Zero-point isotope shift between ⁹Be¹¹³In and ⁹Be¹¹⁵In

The ²Π state of ⁹Be¹¹³In, not rotating and with electron spin ignored, is modelled in cm⁻¹ on the whole line by

H = −6.544304 d²/dx² + V, V = 3143y² + 370y³ − 390y⁴ − 310y⁵, y = 1 − e⁻ˣ < 1.

Here x = 1.8(r − 2.605) for a bond length r in Å, and the reduced mass 8.345993 u gives the kinetic coefficient K = 6.544304. V was fitted to CCSD(T)/def2-TZVPP energies from 2.24 to 3.30 Å (rms error 2 cm⁻¹ about its unrounded minimum) and made to keep a single well outside that range; the rounded numbers define H.

For ⁹Be¹¹⁵In (reduced mass 8.356744 u) V is the same and K = 6.535885. With E(K) the lowest eigenvalue, bound Δ = E(6.544304) − E(6.535885), and the rms spread of r in ⁹Be¹¹³In. All claims are about this model, not about experiment.

Bounds, including derived ones and any figure marked "at least", are rounded outwards (lower ones down, upper ones up). Percentages of Δ come from the printed bounds, and ⟨V⟩ is the printed upper bound less the kinetic energy.

Sturm's theorem gives V ≥ 2702.7(y + 0.0065)² − 0.795, a Morse curve, so at each K used below

E(K) ≥ 1.0065√(2702.7K) − K/4 − 0.795.

This is 131.42 for ⁹Be¹¹³In and 131.34 for ⁹Be¹¹⁵In. The state exp(−px − be⁻ˣ) has kinetic energy Kp/2. For ⁹Be¹¹³In, p = 21.29 and b = 21.7 give 69.6641 and ⟨V⟩ ≈ 71.6788, so E ≤ 141.3429, with energy variance 10.86. For ⁹Be¹¹⁵In, p = 21.29 and b = 21.7 give 69.5745 and ⟨V⟩ ≈ 71.6788, so E ≤ 141.2533, with energy variance 10.74. From V ≥ 2730(y + 0.013)² − 4, the next levels are at least 387.4 and 387.2. Temple's inequality subtracts 10.86/246.06 and 10.74/245.95, leaving the lower bounds 141.2986 and 141.2095.

Subtracting gives −10 ≤ Δ ≤ 11 with the Morse bound, which does not even fix the sign. But H is linear in K, so E(K) is concave, and the slope Δ/0.008419 lies between those of chords reaching a distance h further out on either side, to fictitious masses. Errors in E are then multiplied by 0.008419/h, while curvature costs more as h grows. With h = 3, the Morse formula gives E(9.544304) ≥ 158.47 and E(3.535885) ≥ 96.71, so

(158.47 − 141.3429)/3 ≤ Δ/0.008419 ≤ (141.2533 − 96.71)/3, or 0.048 ≤ Δ ≤ 0.126.

The table repeats this with three grades of bound on E, each also calculated at the fictitious masses. The last multiplies the trial state by a sextic in y (7 ms per mass), which gives [141.3318452, 141.3318525] and [141.2422294, 141.2422366] for the two real ones.

Δ from | Morse | Temple | Temple, 7 functions
subtraction | [−10, 11] | [0.045, 0.134] | [0.089608, 0.089624]
h = 3 | [0.048, 0.126] | [0.080, 0.104] | [0.080, 0.104]
h = 1 | [−0.01, 0.18] | [0.0858, 0.0938] | [0.0863, 0.0935]
h = 0.3 | [−0.20, 0.37] | [0.0872, 0.0920] | [0.0885, 0.0908]
h = 0.07 | [−1.2, 1.3] | [0.083, 0.096] | [0.08934, 0.08990]
h = 0.01 | [−9, 9] | [0.051, 0.127] | [0.08954, 0.08969]

With the Morse bound, chords at h = 3 narrow the width from 23400% of Δ to 87%. With Temple's, chords at h = 0.3 narrow the width from 99% of Δ to 5.4%. With 7 functions, subtraction (0.018% of Δ) beats the best chords (0.17%, at h = 0.01). The table's best ends give 0.089608 ≤ Δ ≤ 0.089624 cm⁻¹. The harmonic rule √3143·(√6.544304 − √6.535885) = 0.092281 is too high by at least 0.0026; less the Morse term 0.008419/4 it is 0.090176, too high by at least 0.00055.

The slope dE/dK is ⟨−d²/dx²⟩. Chords to K = 6.544304 ± 0.007, with 11 functions, put it between 10.638 and 10.6439, so Heisenberg's inequality gives Var x ≥ 1/(4·10.6439). In the other direction, the sum rule Σₙ(Eₙ − E₀)|x₀ₙ|² = 6.544304 gives Var x ≤ 6.544304/(E₁ − E₀). From V ≥ 2740(y + 0.014)² − 6, E₂ ≥ 632, and Lehmann's method with 10 functions proves E₁ − E₀ ≥ 273.231. Dividing by the scale 1.8 Å⁻¹, the rms spread of r in ⁹Be¹¹³In lies in [8.514, 8.598] pm. A grid solution has 8.556 pm, with 2.0% of the sum rule beyond n = 1 (both uncertified). The harmonic value 8.392 pm is too low by at least 0.12 pm.

Gaps and ratios use the printed bounds unless stated. Intermediate decimals and uncertified values are each rounded from full precision.